A one-dimensional cluster A₃BC with contact forces

The real line holds three bosons A of mass 2, one particle B of mass 1 and a fixed centre C. H = Σpᵢ²/2mᵢ + Σgᵢⱼδ(xᵢ − xⱼ) over ten pairs (ħ = 1), where g(AA) = −1, g(AB) = −1, g(AC) = −1 and g(BC) = −1. Is A₃BC stable, and where is the bottom E of its spectrum?

Decimal bounds, including those on the margin of stability, are rounded outwards (lower ones down, upper ones up). Percentages come from the printed bounds.

A pair of reduced mass μ has the cusp exp(−κ|x|), with κ = −μg: κ(AA) = 1 × 1 = 1, κ(AB) = 1 × 2/3 = 2/3, κ(AC) = 1 × 2 = 2 and κ(BC) = 1 × 1 = 1. So A₂ is bound at −½ × 1 × 1 = −1/2, AB is bound at −½ × 2/3 × 1 = −1/3, AC is bound at −½ × 2 × 1 = −1 and BC is bound at −½ × 1 × 1 = −1/2.

Share each particle's kinetic energy equally among its attractive pairs (four for A, four for B), which then have reduced masses μ(AA) = 4, μ(AB) = 8/3, μ(AC) = 8 and μ(BC) = 4. That gives E ≥ −Σμg²/2 = −24.

Barta: E is at least the least Hψ/ψ of any positive ψ. The product ψ of the ten cusps cancels every δ, and decays in each gap at the rate a = Σκ of the pairs spanning it. With vᵢ = −∂ᵢ ln ψ/mᵢ, the ten orderings up to reflection have
ordering | a | v | Hψ/ψ = −Σ½mv² | probability
AAABC | 14/3, 22/3, 8, 7 | −7/3, −4/3, −1/3, 1, 0 | −47/6 | 0.0540
AAACB | 14/3, 22/3, 8, 3 | −7/3, −4/3, −1/3, 0, 3 | −71/6 | 0.1261
AABAC | 14/3, 22/3, 23/3, 7 | −7/3, −4/3, −1/3, 1/3, 0 | −133/18 | 0.0564
AABCA | 14/3, 22/3, 23/3, 14/3 | −7/3, −4/3, −1/3, 0, 7/3 | −229/18 | 0.0846
AACAB | 14/3, 22/3, 19/3, 3 | −7/3, −4/3, 0, 5/3, 3 | −29/2 | 0.1593
AACBA | 14/3, 22/3, 19/3, 14/3 | −7/3, −4/3, 0, 5/3, 7/3 | −253/18 | 0.1024
ABAAC | 14/3, 19/3, 23/3, 7 | −7/3, −5/3, −2/3, 1/3, 0 | −133/18 | 0.0653
ABACA | 14/3, 19/3, 23/3, 14/3 | −7/3, −5/3, −2/3, 0, 7/3 | −229/18 | 0.0979
ACAAB | 14/3, 23/3, 19/3, 3 | −7/3, 0, 2/3, 5/3, 3 | −79/6 | 0.1524
BAAAC | 3, 19/3, 23/3, 7 | −3, −5/3, −2/3, 1/3, 0 | −47/6 | 0.1016
The least value, in AACAB, proves E ≥ −29/2 = −14.5000. The probabilities go as 1/Πa, and averaging with their unrounded values gives E ≤ −94507/8086 ≤ −11.6877.

The v need not be a gradient. Squaring ∂ᵢ + mᵢvᵢ proves E ≥ −max Σ½mv² whenever the separation speeds of two neighbours, before and after their exchange, add up to at least −2g: 2 for AA, 2 for AB, 2 for AC and 2 for BC. The centre C keeps v = 0. The optimum rounds to this, with v reversed and negated in mirror images.
ordering | v | Σ½mv²
AAABC | −2.83, −1.83, −0.83, 0.41, 0 | 12.13075
AAACB | −2.55, −1.55, −0.55, 0, 2.41 | 12.11155
AABAC | −2.86, −1.86, −0.92, −0.16, 0 | 12.088
AABCA | −2.51, −1.51, −0.53, 0, 1.84 | 12.10625
AACAB | −2.19, −1.19, 0, 1.45, 2.74 | 12.0685
AACBA | −2.19, −1.19, 0, 1.47, 2.18 | 12.04505
ABAAC | −2.88, −2.21, −1.15, −0.15, 0 | 12.08145
ABACA | −2.54, −1.83, −0.81, 0, 1.85 | 12.20465
ACAAB | −1.84, 0, 0.81, 1.81, 3.1 | 12.1228
BAAAC | −3.49, −2.16, −1.16, −0.16, 0 | 12.12685
In AACAB, for instance, AA has 2 × 1 = 2, AC has 1.19 + 0.81 = 2 with ACAAB, CA has 1.45 + 0.55 = 2 with AAACB and AB has 1.29 + 0.71 = 2 with AACBA. Hence E ≥ −12.20465.

For an upper bound, let the rate in a gap depend freely on the two groups that it separates: a = 4.5 for A–A₂BC, 2.9 for B–A₃C, 8.4 for C–A₃B, 7.4 for A₂–ABC, 6.3 for AB–A₂C, 8.1 for AC–A₂B and 8.7 for BC–A₃.
ordering | probability, rounded to sum to 1 | v | Σ½mv² | contacts Σga
AAABC | 0.0439 | −2.25, −1.45, −0.65, 0.3, 0 | 7.633 | −4.5 − 7.4 − 8.7 − 8.4 = −29
AAACB | 0.1271 | −2.25, −1.45, −0.65, 0, 2.9 | 11.79 | −4.5 − 7.4 − 8.7 − 2.9 = −23.5
AABAC | 0.0471 | −2.25, −1.45, −0.7, −0.15, 0 | 7.433 | −4.5 − 7.4 − 8.1 − 8.4 = −28.4
AABCA | 0.0880 | −2.25, −1.45, −0.7, 0, 2.25 | 12.47 | −4.5 − 7.4 − 8.1 − 4.5 = −24.5
AACAB | 0.1756 | −2.25, −1.45, 0, 1.7, 2.9 | 14.26 | −4.5 − 7.4 − 6.3 − 2.9 = −21.1
AACBA | 0.1132 | −2.25, −1.45, 0, 1.8, 2.25 | 13.85 | −4.5 − 7.4 − 6.3 − 4.5 = −22.7
ABAAC | 0.0554 | −2.25, −1.8, −0.9, −0.15, 0 | 7.515 | −4.5 − 6.3 − 8.1 − 8.4 = −27.3
ABACA | 0.1034 | −2.25, −1.8, −0.9, 0, 2.25 | 12.56 | −4.5 − 6.3 − 8.1 − 4.5 = −23.4
ACAAB | 0.1604 | −2.25, 0, 0.9, 1.7, 2.9 | 12.97 | −4.5 − 8.1 − 6.3 − 2.9 = −21.8
BAAAC | 0.0859 | −2.9, −1.7, −0.9, −0.15, 0 | 7.928 | −2.9 − 6.3 − 8.1 − 8.4 = −25.7
The unrounded entries give E ≤ −11.8367, and sums of 3, 8 and 24 such functions, with identical particles told apart and then symmetrized, give −11.8539, −11.9205 and −11.9640 (2.9 s).

Against E ≤ −11.9640, relative gaps are 101% for shared kinetic energy, 21% for Barta and 1.2% for the unrounded v, whose bound is −12.1046 (20 ms). Uncertified, the optimum's multipliers (and the trial state) give probability 0.212 (0.191) to AACAB, 0.173 (0.166) to ACAAB and 0.129 (0.130) to AAACB, the trial state's three likeliest orderings, while ⟨δ⟩ is 2.31 (2.25) for AA, 1.78 (1.75) for AB, 3.26 (3.22) for AC and 2.17 (2.15) for BC.

The same bound on the fragments gives thresholds of at least −7.6495 for B + A₃C, at least −6.1270 for A + A₂BC, at least −4.1478 for C + A₃B, at least −3.7134 for AB + A₂C, at least −2.9279 for A₂ + ABC, at least −2.5496 for AC + A₂B and −5/2 for BC + A₃. So A₃BC is stable, by at least 4.3145, or about 36% of |E|.